Kerr modes with pair creation on a pentagon

The a are boson annihilation operators, with no limit on the numbers n = a†a. Enclose the lowest eigenvalue E₀ of
  H = −4a₁†a₁ − 4a₂†a₂ − 4a₃†a₃ − 4a₄†a₄ − 4a₅†a₅ + a₁†²a₁² + a₂†²a₂² + a₃†²a₃² + a₄†²a₄² + a₅†²a₅² − (6a₁a₂ + 6a₁a₅ + 6a₂a₃ + 6a₃a₄ + 6a₄a₅ + h.c.)

With |A|² = A†A, put each term that changes the n's into a square:
  6|a₁ − a₂†|² = 6 + 6a₁†a₁ + 6a₂†a₂ − (6a₁a₂ + h.c.)
  6|a₁ − a₅†|² = 6 + 6a₁†a₁ + 6a₅†a₅ − (6a₁a₅ + h.c.)
  6|a₂ − a₃†|² = 6 + 6a₂†a₂ + 6a₃†a₃ − (6a₂a₃ + h.c.)
  6|a₃ − a₄†|² = 6 + 6a₃†a₃ + 6a₄†a₄ − (6a₃a₄ + h.c.)
  6|a₄ − a₅†|² = 6 + 6a₄†a₄ + 6a₅†a₅ − (6a₄a₅ + h.c.)
Since a†²a² = n(n − 1), what is left is −30 and a function of each whole number n:
  n₁(n₁ − 1) − 16n₁ ≥ −72, at n₁ = 8
  n₂(n₂ − 1) − 16n₂ ≥ −72, at n₂ = 8
  n₃(n₃ − 1) − 16n₃ ≥ −72, at n₃ = 8
  n₄(n₄ − 1) − 16n₄ ≥ −72, at n₄ = 8
  n₅(n₅ − 1) − 16n₅ ≥ −72, at n₅ = 8
The squares are nonnegative, so adding all this gives E₀ ≥ −390.

For an upper bound, take coherent states with α = (2.8, 2.8, 2.8, 2.8, 2.8), which replace each a and a† by its α. Then ⟨H⟩ = −4·7.84 − 4·7.84 − 4·7.84 − 4·7.84 − 4·7.84 + 61.4656 + 61.4656 + 61.4656 + 61.4656 + 61.4656 − 12·7.84 − 12·7.84 − 12·7.84 − 12·7.84 − 12·7.84 = −319.872.

Hence −390 ≤ E₀ ≤ −319.872, a gap of 22% of the trial energy's depth below the vacuum (at 0).